The Neumann gap of a polyomino of 23 squares

· · A B C · ·
· D E F G H ·
· · I J K L M
N O P Q R S T
U · V · · · ·
· · W · · · ·

With ∂ψ/∂n = 0 on the boundary of these 23 unit squares, the continuum −∇² has λ₁ = 0. Bound λ₂. Does the Payne–Weinberger bound for convex regions survive?

Bounds are rounded outwards (lower ones down, upper ones up). Widths come from the printed bounds.

Let m be the mean of ψ on a square. Over adjacent pairs, Σ(m − m′)² ≤ ∫|∇ψ|², and the variance within the squares is at most ∫|∇ψ|²/π². Adding the variances between and within them gives 1/λ₂ ≤ 1/a + 1/π², where a is the gap of the squares' graph Laplacian.

Dropping AE, CG, EI, GK, HL, PQ, QR, RS and ST leaves a tree. Join every pair of squares by its path. By Cauchy–Schwarz, 23/a is at most the largest total length of the paths through one link.

link | smaller side | sizes | each side's summed distances to it | total length
IJ | INOPUVW | 7, 16 | 15, 35 | 7×16 + 16×15 + 7×35 = 597
FJ | ABCDEFGH | 8, 15 | 11, 38 | 8×15 + 15×11 + 8×38 = 589
IP | NOPUVW | 6, 17 | 9, 51 | 6×17 + 17×9 + 6×51 = 561
JK | KLMRST | 6, 17 | 9, 42 | 6×17 + 17×9 + 6×42 = 507
KL | LMST | 4, 19 | 4, 60 | 4×19 + 19×4 + 4×60 = 392
OP | NOU | 3, 20 | 3, 71 | 3×20 + 20×3 + 3×71 = 333
BF | ABC | 3, 20 | 2, 59 | 3×20 + 20×2 + 3×59 = 277
NO | NU | 2, 21 | 1, 91 | 2×21 + 21×1 + 2×91 = 245
LM | MT | 2, 21 | 1, 80 | 2×21 + 21×1 + 2×80 = 223
PV | VW | 2, 21 | 1, 74 | 2×21 + 21×1 + 2×74 = 211
EF | DE | 2, 21 | 1, 61 | 2×21 + 21×1 + 2×61 = 185
FG | GH | 2, 21 | 1, 61 | 2×21 + 21×1 + 2×61 = 185
NU | U | 1, 22 | 0, 112 | 22 + 112 = 134
MT | T | 1, 22 | 0, 101 | 22 + 101 = 123
VW | W | 1, 22 | 0, 95 | 22 + 95 = 117
DE | D | 1, 22 | 0, 82 | 22 + 82 = 104
GH | H | 1, 22 | 0, 82 | 22 + 82 = 104
LS | S | 1, 22 | 0, 82 | 22 + 82 = 104
AB | A | 1, 22 | 0, 80 | 22 + 80 = 102
BC | C | 1, 22 | 0, 80 | 22 + 80 = 102
KR | R | 1, 22 | 0, 67 | 22 + 67 = 89
JQ | Q | 1, 22 | 0, 56 | 22 + 56 = 78

So a ≥ 23/597 and λ₂ ≥ 0.0383. The full Laplacian has the diagonal (2, 3, 2, 1, 4, 4, 4, 2, 3, 4, 4, 4, 2, 2, 2, 4, 3, 3, 3, 2, 1, 2, 1). With 0.144 taken off it, the pivots are 1.86, 2.32, 1.42, 0.856, 1.99, 2.44, 2.33, 1.43, 2.06, 2.28, 2.27, 2.13, 1.39, 1.86, 1.32, 2.08, 0.716, −2.99, 4.90, 1.36, 0.045, 1.18, 0.0074. Only R's is negative, so a > 0.144 and λ₂ ≥ 0.141. From above, try a bilinear ψ with these corner values:

  ·   ·  −5  −5  −6  −7   ·   ·
  ·  −2  −3  −4  −6  −7  −8   ·
  ·  −3  −1  −2  −5  −7  −9 −10
 21  18   8   2  −3  −7  −9 −10
 22  19  11   6  −2  −7  −9 −10
 22  23  12  12   ·   ·   ·   ·
  ·   ·  13  13   ·   ·   ·   ·

Summed from A to W, ∫|∇ψ|² = (16 + 16 + 6 + 12 + 30 + 52 + 16 + 16 + 352 + 154 + 64 + 24 + 6 + 60 + 514 + 256 + 300 + 124 + 24 + 6 + 46 + 136 + 6)/6 = 1118/3, ∫ψ² = (658 + 1000 + 1524 + 186 + 240 + 676 + 1414 + 2170 + 280 + 220 + 1120 + 2316 + 3252 + 14430 + 7312 + 1768 + 168 + 874 + 2316 + 3252 + 16660 + 3844 + 5628)/36 = 17827/9 and ∫ψ = 5/4. Without its mean, ψ gives λ₂ ≤ 0.189. On triangles of diameter h, Crouzeix–Raviart elements with Liu's correction, and conforming linear ones, give these lower and upper bounds:

h | edges | lower | upper | width/upper | time
1 | 153 | 0.151 | 0.190 | 21% | 10 ms
1/2 | 582 | 0.162 | 0.178 | 9.0% | 30 ms
1/4 | 2268 | 0.1669 | 0.1727 | 3.4% | 60 ms
1/8 | 8952 | 0.1686 | 0.1710 | 1.4% | 0.5 s (also bounding λ₃ to λ₆)

The farthest corners are 7 apart across and 3 in height. For a convex region, Payne and Weinberger would give λ₂ ≥ π²/58 = 0.170. The enclosure doesn't decide whether it holds here.